# A lower bound from separate bonds, with squares for the couplings between them: 6 electrons in 6 orbitals of the molecule CCC=NC with its N–C5 bond stretched to 2.40 Å

The molecule C₄H₉N (SMILES CCC=NC, with its heavy atoms numbered from the left), with its N–C5 bond stretched from 1.43 to 2.40 Å. Bond lengths in Å: C3–N 1.25; C5–H14 1.10. We keep 6 electrons in 6 atom-centred combinations of RHF/6-31G* orbitals, and freeze the other 34. They are 1 = sp(C5→H14), 2 = s(H14), 3 = p(C3), 4 = p(N), 5 = p(N→C5), 6 = sp(C5→N). Only the Coulomb integrals (pp|qq) and the larger exchange integrals (pq|pq) are kept, and the mean field of the others is included in h. Off-diagonal elements of h that are smaller than 20 millihartree are dropped.

H = Σ h_pq E_pq + ½ Σ (pq|rs) (E_pq E_rs − δ_qr E_ps), where E_pq = a†_p↑ a_q↑ + a†_p↓ a_q↓. It is defined by these rounded integrals, in units of 5 millihartree, with h_pq = h_qp and (pq|rs) = (qp|rs) = (rs|pq). Any others are zero.
h11 = −423, h22 = −342, h33 = −314, h44 = −426, h55 = −441, h66 = −407, h12 = −79, h16 = −10, h34 = −35, h56 = −21
(11|11) = 160, (11|22) = 99, (11|33) = 32, (11|44) = 41, (11|55) = 47, (11|66) = 114, (22|22) = 163, (22|33) = 30, (22|44) = 34, (22|55) = 37, (22|66) = 70, (33|33) = 124, (33|44) = 73, (33|55) = 69, (33|66) = 37, (44|44) = 144, (44|55) = 126, (44|66) = 51, (55|55) = 140, (55|66) = 58, (66|66) = 119
(16|16) = 11, (45|45) = 8

Proved bounds are rounded outwards, the gaps between them come from the printed numbers, and a number after “at most” is rounded up. Means, estimates and other approximate numbers below are rounded one at a time, so a list of them can miss its exact total in the last digit, and one that shows as zero may just be small. The bounds and gains that are used to compare choices come from unrounded coefficients, so a proof with rounded ones can differ from them. Choices that are combined are tuned again together, so their gains do not simply add.

The aim is to bound the lowest energy E of 6 electrons from below, while solving nothing larger than two orbitals. Write E12 for E_pq with p = 1 and q = 2, n1 = E11, T12 = E12 + E21, d1 = n1 (n1 − 1)/2 for double occupation, and |X|² = X†X.

An exchange integral K = (pq|pq) contributes −½ K n_p n_q − 2K S_p·S_q + K P_pq to H, where S_p is the spin in orbital p and P_pq = (E_pq² + E_qp²)/2 moves a pair. Between fragments, count its first term as part of the Coulomb repulsion.

## Choosing the fragments

Keep together pairs of orbitals that form bonds in the Hartree–Fock state, and give each fragment the number of electrons that it has there, rounded:
A: orbitals 1 and 2, joined by h12 = −79, with two electrons
B: orbitals 3 and 4, joined by h34 = −35, with two electrons
C: orbitals 5 and 6, joined by h56 = −21, with two electrons
Solving each bond in the mean field of the rest gives occupations near m = (1.1, 0.9, 0.9, 1.1, 1.1, 0.9). The potential that these put on each orbital from the other fragments is (223.25, 168.1, 171.4, 255.8, 281.3, 271.75). Measure each fragment's excess of electrons Q, and each bond's dipole D, from them:
QA = n1 + n2 − 2, QB = n3 + n4 − 2, QC = n5 + n6 − 2
DA = (n1 − n2)/2 − 0.1, DB = (n3 − n4)/2 + 0.1, DC = (n5 − n6)/2 − 0.1

Then, with the mean field's double counting as the constant,
H = −693.255 + HA + HB + HC + W − 10 T16 − 22 S1·S6 + 11 P16 − 16 S4·S5 + 8 P45
HA = −199.75 n1 − 173.9 n2 + 160 d1 + 163 d2 + 99 n1 n2 − 79 T12
HB = −142.6 n3 − 170.2 n4 + 124 d3 + 144 d4 + 73 n3 n4 − 35 T34
HC = −159.7 n5 − 135.25 n6 + 140 d5 + 119 d6 + 58 n5 n6 − 21 T56
W = 34.25 QA QB + 65.625 QA QC − 6.5 QA DB − 47.25 QA DC + 69.75 QB QC + 4.5 QB DA + 51.5 QB DC + 24.25 QC DA − 33.5 QC DB − 5 DA DB − 28.5 DA DC − 39 DB DC

## A trial state

Each bond's lowest singlet comes from a 3 × 3 matrix. With the electrons created in the order of their orbitals, up before down, the fragments' states are close to
φA = 47|20⟩ + 50|↑↓⟩ − 50|↓↑⟩ + 36|02⟩, with ⟨HA⟩ ≈ −406.02 and ⟨DA²⟩ ≈ 0.40
φB = 28|20⟩ + 50|↑↓⟩ − 50|↓↑⟩ + 40|02⟩, with ⟨HB⟩ ≈ −286.51 and ⟨DB²⟩ ≈ 0.31
φC = 27|20⟩ + 50|↑↓⟩ − 50|↓↑⟩ + 20|02⟩, with ⟨HC⟩ ≈ −256.74 and ⟨DC²⟩ ≈ 0.18
From the unrounded means, their product Φ has an energy of about −1642.53. Mixing in a little of what the couplings do to it, in amounts that are tuned numerically with the whole of H, gives
ψ = (1 + 0.09 DA DC + 0.15 DB DC + 0.04 E16 − 0.02 E26 + 0.07 E61 + 0.03 E62) Φ
and summing exactly over its determinants shows that E ≤ −1644.01.

## A first bound

Each T lies between −2 and 2, so the hops between fragments contribute at least −20. Each P_pq − 2 S_p·S_q is at least −1, as its two parts act on different occupations, so the exchange contributes at least −19. W has only cross terms, and since 2xy ≥ −x² − y², it becomes a sum of squares once enough of each Q² and D² is added. What is added is subtracted from that fragment's Hamiltonian. The amounts are tuned numerically. A Q² costs nothing so long as the fragment still prefers its own number of electrons, but a D² costs its mean value, so the tuning keeps those small.

Completing squares exactly, with the last Q eliminated, confirms that
W + 93.9 QA² + 65.3 QB² + 50.9 QC² + 13.4 DA² + 31.1 DB² + 57.5 DC² ≥ 0.
Subtract from each fragment's Hamiltonian all the terms that were added for it to complete squares, and also μQ, with μ = −16, which changes nothing as the Q add up to zero. Its lowest levels with each number of electrons, rounded down, are then these.

| fragment | 0 | 1 | 2 | 3 | 4 |
| --- | --- | --- | --- | --- | --- |
| A | −407.74 | −380.06 | −411.53 | −362.44 | −372.04 |
| B | −293.52 | −282.39 | −297.34 | −281.60 | −295.12 |
| C | −236.18 | −251.31 | −273.16 | −268.16 | −271.08 |

Adding the lowest of each gives E ≥ −693.255 − 20 − 19 − 411.53 − 297.34 − 273.16 = −1714.285.

The lower bound is at most 70.28 below the upper bound. Evaluating each nonnegative part in ψ shows where that slack lies.

| part | slack |
| --- | --- |
| the bound on the hops | 18.36 |
| the bound on the exchange | 19.04 |
| the quadratic form | 25.11 |
| fragment A, above its lowest level | 0.50 |
| fragment B, above its lowest level | 1.27 |
| fragment C, above its lowest level | 5.99 |
| rounding of the total and of the rows above | 0.01 |

## What to improve

The couplings lower the energy from Φ to ψ by only about 1.48, as they act at second order, while this bound pays for them at first order. The cure is to use squares whose large part gives zero on Φ.

For the hops, it may help to use each bond's bonding and antibonding orbitals, which are nearly full and nearly empty unless the bond is stretched. Name them after the bond, with a star for antibonding. Before normalizing, simple ones are
A = (1, 1) and A* = (1, −1) on orbitals 1 and 2, with ⟨nA*⟩ ≈ 0.02 in φA
B = (1, 1) and B* = (1, −1) on orbitals 3 and 4, with ⟨nB*⟩ ≈ 0.08 in φB
C = (1, 1) and C* = (1, −1) on orbitals 5 and 6, with ⟨nC*⟩ ≈ 0.23 in φC
Between the normalized orbitals, the hops are
−5 T(A, C) + 5 T(A, C*) − 5 T(A*, C) + 5 T(A*, C*)

With the best coefficients, better squares would gain this much (computed, not proved).

| better squares for | gain |
| --- | --- |
| the hops as they stand | 14.49 |
| the hops in terms of bonding and antibonding orbitals | 16.16 |
| the exchange | 13.67 |
| the dipoles | 28.79 |

Combined with the exchange and the dipoles, the two ways of treating the hops would gain about 58.55 and 57.22 in all, when tuned together. Treat the hops as they stand, the exchange and the dipoles.

Besides rounding, two things can make a proof fall short: its tuning leaves safety margins, and it doesn't split a coupling between two fragments if either unrounded part would be under a fifth of it.

## Squares for the charge transfer

Let [Q > 0] and [Q < 0] project on too many and too few electrons in the fragment of orbital p. Removing an electron from p either starts from Q > 0 or ends at Q < 0, so, summing over spin,
|α a_p [Q > 0] + τ a_q|²/α + |α′ a_p† [Q < 0] − τ a_q†|²/α′ = τ T_pq + α n_p [Q > 0] + (τ²/α) n_q + α′ (2 − n_p) [Q < 0] + (τ²/α′)(2 − n_q).
The terms with α and α′ act only on ionized fragments, whose levels have room to come down. A hop's coefficient can be split into a part τ for each of its ends, to use the room in both fragments. With tuned values, and rounding up,
−10 T16 + 41 n1 [QA > 0] + 2.44 n6 + 43(2 − n1) [QA < 0] + 2.33(2 − n6) ≥ 0

## Squares for the exchange

The spin S_p of one orbital in a bond turns the bond's singlet into its triplet. So does the anti-Hermitian spin current S_pq − S_qp, where S_pq = ½ a_p† σ a_q with σ the Pauli matrices. A combination Y of the two annihilates the singlet if, apart from its sign, the current's coefficient is the covalent amplitude divided by the sum of the ionic ones. Rounding that gives
Y1 = S1 − 0.6(S12 − S21)
Y4 = S4 + 0.74(S34 − S43)

For a spin S_r in another fragment, summing over components, |α Y_p + ½ τ S_r|²/α = τ S_p·S_r + α |Y_p|² + (τ²/4α) S_r², and α can grow until an excited level of p's fragment comes down to its ground state. With tuned values, and rounding up,
−22 S1·S6 + 66|Y1|² + 1.84 S6² ≥ 0
−16 S4·S5 + 24|Y4|² + 2.67 S5² ≥ 0

Removing a pair from orbital p, with b_p = a_p↓ a_p↑, either starts from Q > 0 in its fragment or ends at Q < −1. With brackets for the projectors on these, and e_p = 1 − n_p + d_p for an empty orbital, the squares |α b_p [Q > 0] + τ b_q|²/α + |α′ b_p† [Q < −1] + τ b_q†|²/α′ give, after rounding up,
11 P16 + 31.3 d1 [QA > 0] + 3.87 d6 + 111 e1 [QA < −1] + 1.1 e6 ≥ 0
6 P45 + 23 d4 [QB > 0] + 1.57 d5 + 25 e4 [QB < −1] + 1.44 e5 ≥ 0
2 P45 + 9.7 d5 [QC > 0] + 0.42 d4 + 54 e5 [QC < −1] + 0.08 e4 ≥ 0

## Squares for the dispersion

Give half of each product of two dipoles to each of its bonds. The terms of W with a dipole are then Σ D V, where the fields are
VA = 4.5 QB + 24.25 QC − 2.5 DB − 14.25 DC
VB = −6.5 QA − 33.5 QC − 2.5 DA − 19.5 DC
VC = −47.25 QA + 51.5 QB − 14.25 DA − 19.5 DB
D doesn't vanish on a bond's state φ, but the anti-Hermitian current E_pq − E_qp excites φ in nearly the same way. So R = D + y (E_pq − E_qp) nearly annihilates it, when y minimizes the length of Rφ:
RA = DA − 0.41(E12 − E21), with ⟨|RA|²⟩ ≈ 0.000 in φA
RB = DB − 0.34(E34 − E43), with ⟨|RB|²⟩ ≈ 0.002 in φB
RC = DC − 0.23(E56 − E65), with ⟨|RC|²⟩ ≈ 0.004 in φC
The current drops out of the cross term of the square w |R + V/2w|² = w |R|² + D V + V²/4w, because it commutes with V. That replaces D V by −V²/4w, a polarization energy, and subtracts w |R|² from the bond's Hamiltonian. So w can grow until that brings one of the bond's other levels down to φ. Tuning all the coefficients together gives w = 64.1 for A, w = 55.2 for B and w = 67.6 for C. What is left of W is its terms with two Q, which we call W′.

## The improved bound

Completing squares exactly, with the last Q eliminated, confirms that
W′ − VA²/256.4 − VB²/220.8 − VC²/270.4 + 43.7 QA² + 56.8 QB² + 42.4 QC² + 4.3 DA² + 5.8 DB² + 3.6 DC² ≥ 0.
Subtract from each fragment's Hamiltonian all the terms that were added for it to complete squares, and also μQ, with μ = −16, which changes nothing as the Q add up to zero. Its lowest levels with each number of electrons, rounded down, are then these.

| fragment | 0 | 1 | 2 | 3 | 4 |
| --- | --- | --- | --- | --- | --- |
| A | −404.49 | −407.00 | −407.86 | −406.80 | −285.09 |
| B | −284.89 | −287.26 | −288.66 | −285.75 | −284.83 |
| C | −263.52 | −243.17 | −266.20 | −265.33 | −257.24 |

Adding the lowest of each gives E ≥ −693.255 − 407.86 − 288.66 − 266.2 = −1655.975.

The lower bound is at most 11.97 below the upper bound. Evaluating each nonnegative part in ψ shows where that slack lies.

| part | slack |
| --- | --- |
| the squares for T16 | 3.57 |
| the squares for S1·S6 | 1.22 |
| the squares for P16 | 0.46 |
| the squares for S4·S5 | 1.63 |
| the squares for P45 | 0.40 |
| the square with RA | 0.08 |
| the square with RB | 0.24 |
| the square with RC | 0.66 |
| the quadratic form | 3.01 |
| fragment A, above its lowest level | 0.16 |
| fragment B, above its lowest level | 0.14 |
| fragment C, above its lowest level | 0.38 |
| rounding of the total and of the rows above | 0.02 |

## Result

So, rounding outwards, −1655.98 ≤ E ≤ −1644.01 is proved for this Hamiltonian. The window is 11.97 wide (about 60 millihartree). Diagonalizing in floating point gives E ≈ −1644.69, which isn't part of the proof.